Testing the textbook uncertainty estimate for a Coulomb potential with a 1/r⁴ core in three dimensions

(a) A particle in three dimensions has H = −∇² + V with V = 4/r⁴ − 60/r (ħ²/2m = 1). E₀ is its lowest energy. The kinetic energy here is at least (9/4)/⟨r²⟩. Let C be the minimum over s > 0 of F = 9/(4s²) + V(s). Prove or refute the claim E₀ ≥ C.
(b) E₀ is its lowest energy with angular momentum ℓ = 2. The kinetic energy here is at least (49/4)/⟨r²⟩. Let C be the minimum over s > 0 of F = 49/(4s²) + V(s). The rest is as in (a).
(c) E₀ is its lowest energy with angular momentum ℓ = 3. The kinetic energy here is at least (81/4)/⟨r²⟩. Let C be the minimum over s > 0 of F = 81/(4s²) + V(s). The rest is as in (a).

Bounds, including those on C, are rounded outwards (lower ones down, upper ones up). Gaps and percentages come from the rounded numbers as printed.

(a) The ground state has no node, so work among radial states. Here ∇²ψ = ψ″ + 2ψ′/r, with weight r².

Jensen's inequality would settle it if V were convex in r², but −60/r is concave in it. Here F = −60/s + 9/(4s²) + 4/s⁴, and
  s⁴(F + 259/4) = 259s⁴/4 − 60s³ + 9s²/4 + 4 = (s − 2/3)²(259s²/4 + 79s/3 + 65/9) + (49/36)(s − 16/21)² ≥ 0
while F(2/3) = −90 + 81/16 + 81/4 = −1035/16 < −64.68. So C is at most that, and at least −259/4 = −64.75.

For real W(r), integrating ‖ψ′ + Wψ‖² by parts gives H = A†A + U, with A = d/dr + W and U = V + div W − W², where div W = W′ + 2W/r (it is enough to treat ψ that vanish near r = 0). As A†A ≥ 0, E₀ ≥ inf U, and a number lies under U if the difference can be written with no negative term. With W = b + a/r², U = −b² + (2b − 60)/r − 2ab/r² + (4 − a²)/r⁴, and inf U is largest near a = −2.00 and b = 4.79. For W = 5 − 2/r²,
  div W = 10/r and W² = 25 − 20/r² + 4/r⁴
  U = −25 − 50/r + 20/r²
  r²(U + 225/4) = 125r²/4 − 50r + 20 = (125/4)(r − 4/5)² ≥ 0
so E₀ ≥ −225/4 = −56.25. That exceeds C, so the claim is true here.

Upper bound. The mean energy of any trial state is at least E₀. Take ψ = φ = r⁷ e^(−10r), so that ψ′/φ = 7/r − 10. Averaging over the normalized φ², ⟨rⁿ⁺¹⟩/⟨rⁿ⟩ = (n + 17)/20, so ⟨1/r⁴⟩ = 1000/273, ⟨1/r²⟩ = 5/3 and ⟨1/r⟩ = 5/4. Then
  kinetic = ⟨100 − 140/r + 49/r²⟩ = 100 − 175 + 245/3 = 20/3
  potential = ⟨−60/r + 4/r⁴⟩ = −75 + 4000/273 = −16475/273
and E₀ ≤ 20/3 − 16475/273 = −4885/91 < −53.68.

So −56.25 ≤ E₀ ≤ −53.68, a gap of 16% of the zero-point energy (16.1). Numerically (uncertified) E₀ ≈ −53.816. On the same scale the lower bound misses it by 15%, and the upper by 0.84%. C ≈ −64.690 lies below the numerical E₀ by 68% of that scale.

(b) Writing ψ = r²Yf(r), with Y a spherical harmonic, makes f a radial function in 7 dimensions, with ∇²f = f″ + 6f′/r and weight r⁶.

Jensen's inequality would settle it if V were convex in r², but −60/r is concave in it. Here F = −60/s + 49/(4s²) + 4/s⁴, and
  s⁴(F + 185/4) = 185s⁴/4 − 60s³ + 49s²/4 + 4 = (s − 4/5)²(185s²/4 + 14s + 81/40) + (121/40)(s − 52/55)² ≥ 0
while F(4/5) = −75 + 1225/64 + 625/64 = −1475/32 < −46.09. So C is at most that, and at least −185/4 = −46.25.

For real W(r), integrating ‖f′ + Wf‖² by parts gives H = A†A + U, with A = d/dr + W and U = V + div W − W², where div W = W′ + 6W/r (it is enough to treat f that vanish near r = 0). With W = b + a/r², U = −b² + (6b − 60)/r − 2ab/r² + 4a/r³ + (4 − a²)/r⁴, and inf U is largest near a = −1.78 and b = 5.87. For W = 29/5 − 7/(4r²),
  div W = 174/(5r) − 7/r³ and W² = 841/25 − 203/(10r²) + 49/(16r⁴)
  U = −841/25 − 126/(5r) + 203/(10r²) − 7/r³ + 15/(16r⁴)
  r⁴(U + 1121/25) = 56r⁴/5 − 126r³/5 + 203r²/10 − 7r + 15/16 = (56/5)(r² − 9r/8 + 1/4)² + (21/40)(r − 2/3)² + 1/240 ≥ 0
so E₀ ≥ −1121/25 = −44.84. That exceeds C, so the claim is true here.

Upper bound. Take f = φ = r⁵ e^(−9r), so that f′/φ = 5/r − 9. Averaging over the normalized φ², ⟨rⁿ⁺¹⟩/⟨rⁿ⟩ = (n + 17)/18, so ⟨1/r⁴⟩ = 2187/910, ⟨1/r²⟩ = 27/20 and ⟨1/r⟩ = 9/8. Then
  kinetic = ⟨81 − 90/r + 25/r²⟩ = 81 − 405/4 + 135/4 = 27/2
  potential = ⟨−60/r + 4/r⁴⟩ = −135/2 + 4374/455 = −52677/910
and E₀ ≤ 27/2 − 52677/910 = −20196/455 < −44.38.

So −44.84 ≤ E₀ ≤ −44.38, a gap of 1.8% of the height above the bottom of the well (25.4). Numerically (uncertified) E₀ ≈ −44.469. On the same scale the lower bound misses it by 1.5%, and the upper by 0.35%. C ≈ −46.112 lies below the numerical E₀ by 6.5% of that scale.

(c) Writing ψ = r³Yf(r), with Y a spherical harmonic, makes f a radial function in 9 dimensions, with ∇²f = f″ + 8f′/r and weight r⁸.

Jensen's inequality would settle it if V were convex in r², but −60/r is concave in it. Here F = −60/s + 81/(4s²) + 4/s⁴, and
  s⁴(F + 36) = 36s⁴ − 60s³ + 81s²/4 + 4 = 36(s² − 5s/6 − 1/8)² + (17/4)(s − 15/17)² + 35/272 ≥ 0
while F(1) = −60 + 81/4 + 4 = −143/4 = −35.75. So C is at most that, and at least −36.

Take f = φ = r⁵ e^(−9r), so that f′/φ = 5/r − 9. Averaging over the normalized φ², ⟨rⁿ⁺¹⟩/⟨rⁿ⟩ = (n + 19)/18, so ⟨1/r⁴⟩ = 243/170, ⟨1/r²⟩ = 18/17 and ⟨1/r⟩ = 1. Then
  kinetic = ⟨81 − 90/r + 25/r²⟩ = 81 − 90 + 450/17 = 297/17
  potential = ⟨−60/r + 4/r⁴⟩ = −60 + 486/85 = −4614/85
and E₀ ≤ 297/17 − 4614/85 = −3129/85 < −36.81. That is less than C, so the claim is false.

A valid lower bound. For real W(r), integrating ‖f′ + Wf‖² by parts gives H = A†A + U, with A = d/dr + W and U = V + div W − W², where div W = W′ + 8W/r (it is enough to treat f that vanish near r = 0). With W = a, U = −a² + (8a − 60)/r + 4/r⁴, and inf U is largest near a = 4.55. For W = 5,
  div W = 40/r and W² = 25
  U = −25 − 20/r + 4/r⁴
  r⁴(U + 125/3) = 50r⁴/3 − 20r³ + 4 = (r − 9/10)²(50r²/3 + 10r + 9/2) + 71/200 ≥ 0
so E₀ ≥ −125/3 > −41.67.

So −41.67 ≤ E₀ ≤ −36.81, a gap of 15% of the height above the bottom of the well (32.9). Numerically (uncertified) E₀ ≈ −36.997. On the same scale the lower bound misses it by 14%, and the upper by 0.57%. C ≈ −35.818 lies above the numerical E₀ by 3.6% of that scale.